Weighted clusters for the spin-1 bilinear-biquadratic model on the J₁–J₂–J₃ triangular lattice, J = (−1, −0.2, −0.8), b = 1.5

Spins 1 sit on the infinite J₁–J₂–J₃ triangular lattice. Its 2D cell has one site (A), and A(1,0) is A shifted by (1,0) cells. Each cell's nine bonds form three symmetry classes:
class 1, J₁ = −1: A–A(1,0), A–A(0,1), A–A(1,−1) (first neighbours, making a connected net)
class 2, J₂ = −0.2: A–A(1,1), A–A(2,−1), A–A(1,−2) (second neighbours, making separate nets)
class 3, J₃ = −0.8: A–A(2,0), A–A(0,2), A–A(2,−2) (third neighbours, making separate nets)
H = Σ J [Sᵢ·Sⱼ + b (Sᵢ·Sⱼ)²] counts each bond once, with b = 1.5 and ħ = 1. Bound the ground-state energy per site, e.

Bounds are rounded outwards (lower ones down, upper ones up), and a tiny safety margin can shift even round values. Gaps and percentages come from the printed numbers.

Let c₁, c₂, c₃ be the means of ⟨S·S⟩ over each class and q₁, q₂, q₃ those of ⟨(S·S)²⟩ over each class. Then e = −3c₁ − 0.6 c₂ − 2.4 c₃ − 4.5 q₁ − 0.9 q₂ − 3.6 q₃. One bond has S·S = −2, −1, 1 at total spin 0, 1, 2, with levels −4, −0.5, −2.5 in class 1; −0.8, −0.1, −0.5 in class 2; −3.2, −0.4, −2 in class 3. Term by term, e ≥ −3 × 4 − 3 × 0.8 − 3 × 3.2 = −24.0000.

Any state bounds e from above. These repeat a unit along the given cell vectors, perhaps with commuting or disjoint gates on top, so that interval arithmetic can evaluate them on the infinite lattice.
optimized unit | repeated by | e ≤
one unentangled spin | (1,0) (0,1) | −18 + 10⁻⁶
one 10-site cluster | (4,−2) (1,2) | −18.0483
one 10-site cluster joined by three 3-site gates | (4,−2) (1,2) | −18.0690

For Anderson's cluster bound, spread one cell's total couplings, −3 for c₁, −0.6 for c₂, −2.4 for c₃, −4.5 for q₁, −0.9 for q₂ and −3.6 for q₃, over the matching terms in a cluster, to make an operator W. Averaged over its symmetry copies, ⟨W⟩ = e in the ground state, so e ≥ λ for its lowest eigenvalue λ. The weights can be tuned, and other terms added with weights that cancel over equivalent places, since neither changes that average. These are six of 50 clusters tried with tuned weights, each the best trade-off of bound and simplicity in its size range, except IV, picked as a weaker contrast:
I, a tetrahedron: A, A(1,0), A(−1,0), A(−1,2)
II, a 5-site simplex: A, A(1,0), A(−1,0), A(0,−1), A(1,−2)
III, a tetrahedron with three of its 30 neighbours: A, A(1,0), A(0,−1), A(−1,1), A(−2,0), A(0,2), A(2,−2)
IV, A with six of its 18 neighbours: A, A(1,0), A(−1,0), A(0,1), A(0,−1), A(1,−1), A(−1,1)
V, a tetrahedron with four of its 26 neighbours: A, A(1,0), A(0,1), A(1,1), A(2,0), A(1,−1), A(−1,1), A(0,2)
VI, a tetrahedron with six of its 30 neighbours: A, A(1,0), A(0,−1), A(−1,1), A(−1,0), A(0,1), A(1,−1), A(−2,0), A(0,2), A(2,−2)

The table has certified lower bounds on e, with the number of free weights in brackets. The gap is from a row's best bound to the best trial state's energy, relative to 6.0690, that state's depth below the infinite-temperature energy −12.
cluster | sites | bonds by class | equal weights | tuned weights | added pair terms | added four-site terms | gap | seconds
I | 4 | 2+1+3 | −20.0440 | −20.0001 (2) | none free | none free | 32% | 0.1
II | 5 | 5+2+3 | −19.2276 | −19.2200 (6) | none free | −19.2200 (7) | 19% | 0.2
III | 7 | 3+9+3 | −18.9079 | −18.9052 (2) | none free | none free | 14% | 0.2
IV | 7 | 12+6+3 | −19.0849 | −19.0466 (2) | none free | none free | 16% | 0.3
V | 8 | 13+7+6 | −18.9288 | −18.8573 (12) | none free | −18.8573 (32) | 13% | 1
VI | 10 | 15+12+6 | −18.7723 | −18.6790 (12) | none free | not run | 10% | 21
On VI, tuned weights close 13% of the gap from −18.7723 and added pair terms none.

Number the sites of V from 1 to 8. Each row's terms share its weight evenly.
for | terms | equal weight | mean in a ground state of that W | tuned weight
c₁ | 1–2, 1–3, 2–4, 3–4 | −12/13 | −0.280 | −1.3
c₁ | 1–6, 1–7, 4–5, 4–8 | −12/13 | −0.249 | −0.6
c₁ | 2–3 | −3/13 | −0.347 | 0.6
c₁ | 2–5, 2–6, 3–7, 3–8 | −12/13 | −0.321 | −1.7
c₂ | 1–4 | −3/35 | −0.171 | 0.7
c₂ | 2–7, 2–8, 3–5, 3–6 | −12/35 | −0.225 | −0.6
c₂ | 5–6, 7–8 | −6/35 | −0.194 | −0.7
c₃ | 1–5, 1–8, 4–6, 4–7 | −1.6 | −0.385 | −1.1
c₃ | 5–8, 6–7 | −0.8 | −0.471 | −1.3
q₁ | 1–2, 1–3, 2–4, 3–4 | −18/13 | 2.276 | −2.1
q₁ | 1–6, 1–7, 4–5, 4–8 | −18/13 | 2.231 | −1.8
q₁ | 2–3 | −9/26 | 2.345 | 0.8
q₁ | 2–5, 2–6, 3–7, 3–8 | −18/13 | 2.312 | −1.4
q₂ | 1–4 | −9/70 | 2.164 | 0.1
q₂ | 2–7, 2–8, 3–5, 3–6 | −18/35 | 2.219 | −0.3
q₂ | 5–6, 7–8 | −9/35 | 2.172 | −0.7
q₃ | 1–5, 1–8, 4–6, 4–7 | −2.4 | 2.383 | −2.3
q₃ | 5–8, 6–7 | −1.2 | 2.469 | −1.3
Equal weights let q₁ be 2.231 on 1–6 but 2.345 on the equivalent 2–3. Tuning gives these two terms the weights −0.45 and 0.80, and both means become 2.284 in a mixture of the tuned W's lowest states. For total Sᶻ = 0, 1, 2, 3, 4, W's lowest levels are −18.8585, −18.8303, −18.8303, −18.6414, −18.6414, and no other sector goes below the least of them. With these rounded weights, interval Cholesky factorization proves W ≥ −18.8586, so e ≥ −18.8586. The table's −18.8573 comes from a separate certificate, with the weights tuned to seven decimals.

The best lower bound is the table's entry for VI with tuned weights, whose certificate isn't printed. So −18.6790 ≤ e ≤ −18.0690, which is 0.0690 to 0.6790 below the unentangled state's −18.
uncertified mean | optimum of cluster VI | best trial state | difference × coefficient in e
c₁ | −0.1997 | −0.0680 | −0.3951
c₂ | −0.2364 | −0.0090 | −0.1364
c₃ | −0.2672 | −0.0186 | −0.5966
q₁ | 2.1981 | 2.0633 | 0.6066
q₂ | 2.2351 | 2.0021 | 0.2097
q₃ | 2.2661 | 2.0101 | 0.9216
The last column adds up to 0.6098, which differs from cluster VI's gap of 0.6100 owing to rounding.

Retuning cluster V, without added terms, at other values of b gives these bounds, beside some of its uncertified means:
b | e ≥ | q₁ | q₂ | q₃
0 | −6.0001 | 1.00 | 1.00 | 1.00
0.5 | −9.0001 | 1.00 | 1.00 | 1.00
1 | −12.0001 | 1.79 | 1.79 | 1.79
2 | −25.7150 | 2.28 | 2.29 | 2.29
2.5 | −32.5724 | 2.28 | 2.30 | 2.29
3.5 | −46.2877 | 2.28 | 2.30 | 2.29
Used as a trial state at another b, the original ground state has energy e + (−3q₁ − 0.6 q₂ − 2.4 q₃)(b − 1.5), which can't be below that row's bound. Since e ≤ −18.0690, b = 3.5 gives 3q₁ + 0.6 q₂ + 2.4 q₃ ≤ (−46.2877 + 18.0690)/(−2) ≤ 14.110 and b = 1 gives 3q₁ + 0.6 q₂ + 2.4 q₃ ≥ (−12.0001 + 18.0690)/0.5 ≥ 12.137.